Handy–Bessis bounds for a superconducting island with Josephson energy −30 cos φ − 1.6 sin 2φ

A superconducting island has H = 4n² + V in units of its charging energy e²/2C, with V = −30 cos φ − 1.6 sin 2φ. The phase φ has period 2π, and n = −i d/dφ counts Cooper pairs, with no cut-off. V has a local minimum of −30.2 at φ ≈ 0.105; a local maximum of 30.2 at φ ≈ 3.04. Bound the lowest level, E₀.

Bounds, including derived ones, are rounded outwards (lower ones down, upper ones up). Widths come from the printed numbers.

The lowest state has no node, so cₜ = ∫ψ cos tφ dφ and sₜ = ∫ψ sin tφ dφ are the moments of a positive measure. For a test function h, (H − E)h = R with
  R = −4h″ + (−30 cos φ − 1.6 sin 2φ − E)h.
At E = E₀, ∫Rψ dφ = 0. Taking h = cos tφ and sin tφ gives
  −15cₜ₊₁ + [4t² − E]cₜ − 15cₜ₋₁ − 0.8sₜ₊₂ + 0.8sₜ₋₂ = 0
  0.8cₜ₊₂ − 0.8cₜ₋₂ − 15sₜ₊₁ + [4t² − E]sₜ − 15sₜ₋₁ = 0
With c₀ = 1, in terms of E, c₁, s₁ and c₂,
  s₂ = −0.625E − 18.75c₁
  c₃ = (−375E − 11218c₁ − 160s₁ + 40Es₁)/32
  s₃ = −18.75 + 5c₁ − 1.25Ec₁ − s₁ − 18.75c₂
  c₄ = (−11218 + 400E − 25E² + 15000c₁ − 1500Ec₁ − 11250c₂)/32
  s₄ = (28125E + 838950c₁ + 12000s₁ − 3000Es₁ + 2560c₂ − 160Ec₂)/128

Their Toeplitz matrix must be positive. Where that fails, some h has R > 0, which the integral above forbids at E₀. At E = −25,
  h = 1.9 + cos 2φ
  h″ = −4 cos 2φ
  R = 47.5 − 72 cos φ + 41 cos 2φ − 3.04 sin 2φ − 15 cos 3φ − 0.8 sin 4φ
R is positive, with minimum 0.56 at φ ≈ 0.201. As h > 0 too, the local energy E + R/h exceeds E, and E₀ > −25 (Barta).
At E = −22.7,
  h = 24.6 + 30.4 cos φ + 1.6 sin φ + 16 cos 2φ + 2.7 sin 2φ + 3 cos 3φ + 0.6 sin 3φ + cos 4φ + 0.6 sin 4φ
  h″ = −30.4 cos φ − 1.6 sin φ − 64 cos 2φ − 10.8 sin 2φ − 27 cos 3φ − 5.4 sin 3φ − 16 cos 4φ − 9.6 sin 4φ
  R = 100.26 − 168.08 cos φ − 19.7 sin φ + 117.72 cos 2φ + 32.93 sin 2φ − 77.62 cos 3φ − 38.6 sin 3φ + 43.86 cos 4φ + 30.22 sin 4φ − 14.52 cos 5φ − 11.4 sin 5φ + 0.48 cos 6φ − 0.8 sin 6φ
R is positive, with minimum 1.2 at φ ≈ 0.159. Also h > 0, so E₀ > −22.7.
At E = −16,
  h = −0.4 − 2 cos φ − 0.5 sin φ − cos 2φ
  h″ = 2 cos φ + 0.5 sin φ + 4 cos 2φ
  R = 23.6 − 12.6 cos φ − 8.4 sin φ − 2 cos 2φ + 8.14 sin 2φ + 14.6 cos 3φ + 1.6 sin 3φ + 0.8 sin 4φ
R is positive, with minimum 0.93 at φ ≈ −0.824. Here h changes sign at φ ≈ −1.18 and 1.52. Kept only where h < 0, so that hR < 0, the test function is a trial state of energy below E, so E₀ < −16.
At E = −22.44,
  h = −22.7 − 40 cos φ − 1.6 sin φ − 16 cos 2φ − 3.3 sin 2φ − 4 cos 3φ − 0.5 sin 3φ − cos 4φ − 0.7 sin 4φ
  h″ = 40 cos φ + 1.6 sin φ + 64 cos 2φ + 13.2 sin 2φ + 36 cos 3φ + 4.5 sin 3φ + 16 cos 4φ + 11.2 sin 4φ
  R = 93.252 − 134.92 cos φ + 35.996 sin φ + 45.52 cos 2φ − 59.832 sin 2φ + 19.96 cos 3φ + 62.78 sin 3φ − 29.08 cos 4φ − 40.208 sin 4φ + 14.6 cos 5φ + 13.7 sin 5φ − 0.56 cos 6φ + 0.8 sin 6φ
R is positive, with minimum 0.47 at φ ≈ −0.465. Here h changes sign at φ ≈ −1.98 and 1.93, so E₀ < −22.44.
The table has the best bounds found as more moments are used, each with an exactly checked h. Diagonalization guides the search for E. The interval's width is relative to the first excitation energy, E₁ − E₀ ≈ 14.5.

moments up to | matrix size | E₀ | width | seconds
harmonic 2 | 3 | [−30.3, 30.5] | 4.2 | 0.03
harmonic 4 | 5 | [−24.3, −18.0] | 0.43 | 0.03
harmonic 6 | 7 | [−22.67, −22.48] | 0.013 | 0.04
harmonic 8 | 9 | [−22.5821, −22.5796] | 1.7×10⁻⁴ | 0.05
harmonic 10 | 11 | [−22.580907, −22.580889] | 1.2×10⁻⁶ | 0.09
harmonic 12 | 13 | [−22.5808981, −22.5808979] | 1.4×10⁻⁸ | 0.1

Let E* be the lowest level for V = −30 cos φ − 0.8 sin 2φ. With test functions h,
  R = −4h″ + (−30 cos φ − 0.8 sin 2φ − E)h
  −15cₜ₊₁ + [4t² − E]cₜ − 15cₜ₋₁ − 0.4sₜ₊₂ + 0.4sₜ₋₂ = 0
  0.4cₜ₊₂ − 0.4cₜ₋₂ − 15sₜ₊₁ + [4t² − E]sₜ − 15sₜ₋₁ = 0
  s₂ = −1.25E − 37.5c₁
  c₃ = −46.875E − 1405.25c₁ − 10s₁ + 2.5Es₁
  s₃ = −37.5 + 10c₁ − 2.5Ec₁ − s₁ − 37.5c₂
At E = −25,
  h = 2 + cos 2φ
  h″ = −4 cos 2φ
  R = 50 − 75 cos φ + 41 cos 2φ − 1.6 sin 2φ − 15 cos 3φ − 0.4 sin 4φ
R is positive, with minimum 0.75 at φ ≈ 0.102. Also h > 0, so E* > −25.
At E = −16,
  h = −0.4 − 2 cos φ − cos 2φ
  h″ = 2 cos φ + 4 cos 2φ
  R = 23.6 − 13 cos φ + 0.8 sin φ − 2 cos 2φ + 0.32 sin 2φ + 15 cos 3φ + 0.8 sin 3φ + 0.4 sin 4φ
R is positive, with minimum 1.3 at φ ≈ −0.914. Here h changes sign at φ ≈ ±1.33, so E* < −16.
Moments up to harmonic 12 put E* in [−22.5300441, −22.5300440], and E* − E₀ in [0.0508538, 0.0508541].